Twelve s and d bosons between the U(5), O(6) and SU(3) limits: the lowest L = 0 level

In the interacting boson model of a nucleus, twelve bosons occupy one s and five d states. With n_d the number of d bosons, d̃_m = (−1)^m d_(−m) and T_k = [d† × d̃] coupled to rank k,
H = 9 n_d − Q·Q − 2 T₃·T₃, Q = d†s + s†d̃ − 0.2 (√7/2) T₂,
in units of the quadrupole strength. Bound E, the lowest energy with angular momentum L = 0.

After allowing for any numerical error, bounds are rounded outwards (lower ones down, upper ones up), and gaps come from the printed numbers. In the pair matrices, diagonal elements are rounded down, and the others away from zero.

Q = 0.8 Q′ + 0.2 Q″ mixes generators of O(6) and SU(3), so Q·Q = 0.8 Q′·Q′ + 0.2 Q″·Q″ − 0.28 T₂·T₂. In the labels σ of O(6) and τ of O(5), Q′·Q′ = σ(σ + 4) − τ(τ + 3), while Q″·Q″ = C/2 − 3L(L + 1)/8 with the SU(3) Casimir C = λ² + μ² + λμ + 3λ + 3μ, and T₂·T₂ = [4n_d(n_d + 5) − 4τ(τ + 3) + L(L + 1)]/14. Also T₃·T₃ = τ(τ + 3)/2 − L(L + 1)/10. So at L = 0, H = f − 0.8 σ(σ + 4) − 0.1 C, with f = 9.4 n_d + 0.08 n_d² − 0.28 τ(τ + 3), and E is at least the sum of the parts' minima. This L allows τ = 0, 3, 6, 9, 12 with n_d = τ, τ + 2, …, and f is least at n_d = 0, τ = 0. With σ ≤ 12 and C ≤ 24·27 (at λ = 24, μ = 0), E ≥ 0 − 153.6 − 64.8 ≥ −218.40. The first two parts both conserve τ, and together are tridiagonal in n_d, since σ(σ + 4) = 12·16 − P†P with P = d̃·d̃ − s². At τ = 0 the diagonal is (−48, −54.48, −47.52, −27.12, 6.72, 54, 114.72) and the off-diagonal −0.8·(√1320, √2520, √3024, √2640, √1560, √360), with no eigenvalue below −111.84. Next, τ = 3 has none below −107.86, τ = 6 none below −100.65 and τ = 9 none below −91.06, nor does the remaining τ. So E ≥ −111.84 − 64.8 ≥ −176.64.

H is also a sum over 66 pairs, once one-body terms are shared among 11 partners. On the pair states (s², d²) of spin 0, (sd, d²) of spin 2 and d² of spin 4, the pair Hamiltonian, rounded so that its lowest eigenvalues can only fall, is [−0.9091, −4.4722; −4.4722, 6.3927], [−1.9882, 0.7484; 0.7484, −2.2373] and 0.4927, with lowest eigenvalues ≥ −3.0314, −2.8715 and 0.4927. So E ≥ 66·(−3.0314) ≥ −200.08. Fixing ⟨L·L⟩ = 0 gives −165.58. That optimum is no state, since its unrounded moments give ⟨|d†s − s†d̃|²⟩ ≈ −115 and ⟨T₃·T₃⟩ ≈ −13.

Squares of one-body operators can't be negative, so they can be subtracted from H first, as can any multiple of L·L, which vanishes in this sector. The best choice, rounded, is O₁†·O₁ + 0.3273 L·L, with O₁ = −0.072 d†s + 0.134 s†d̃ + 0.057 (√7/2) T₂. The pair matrices become [−0.9139, −4.429; −4.429, 9.9476], [−2.1944, 0.7418; 0.7418, −0.6324] and −2.4903, with lowest eigenvalues ≥ −2.491, −2.4906 and −2.4903. So E ≥ 66·(−2.491) ≥ −164.41. Unrounded, the bound is −164.39. Reoptimized, it falls to −164.74 without the squares of rank 2, while any other one kind can be left out to these digits.

The lowest L = 0 states of the three symmetry limits, and diagonalization (358 states), give upper bounds. The relaxations' moments are uncertified.
source | bound on E | ⟨n_d⟩ | ⟨n_d²⟩ | ⟨Q·Q⟩ | ⟨T₃·T₃⟩
U(5) vibrator | ≤ −59.99 | 0 | 0 | 60.00 | 0
O(6) γ-soft rotor | ≤ −147.39 | 5.08 | 29.19 | 193.09 | 0.00
SU(3) rotor | ≤ −131.66 | 7.65 | 61.46 | 185.96 | 7.29
diagonalization | ≤ −164.01 | 4.79 | 26.25 | 197.78 | 4.66
with squares (40 ms) | ≥ −164.39 | 4.70 | 29.56 | 196.94 | 4.85
pairs and L·L (30 ms) | ≥ −165.58 | 2.64 | 31.63 | 215.65 | −13.18
So −164.39 ≤ E ≤ −164.01, with the lower bound from the unrounded squares, which aren't printed. Relative to the quadrupole energy 197.78, the gaps are 28% for the separate Casimirs, 6.4% for the tridiagonal bound, 0.79% for pairs with ⟨L·L⟩ fixed and 0.19% with squares.

Two lower bounds and the upper bound, for even L up to 8:
L | tridiagonal | with squares | E ≤
0 | −176.64 | −164.39 | −164.01
2 | −173.96 | −162.42 | −162.01
4 | −168.49 | −157.84 | −157.34
6 | −160.27 | −150.63 | −150.04
8 | −149.33 | −140.80 | −140.11
E(2) − E(0) lies between 1.59 and 2.38, and the ratio [E(4) − E(0)]/[E(2) − E(0)] between 2.75 and 4.20, which excludes a harmonic vibrator's 2.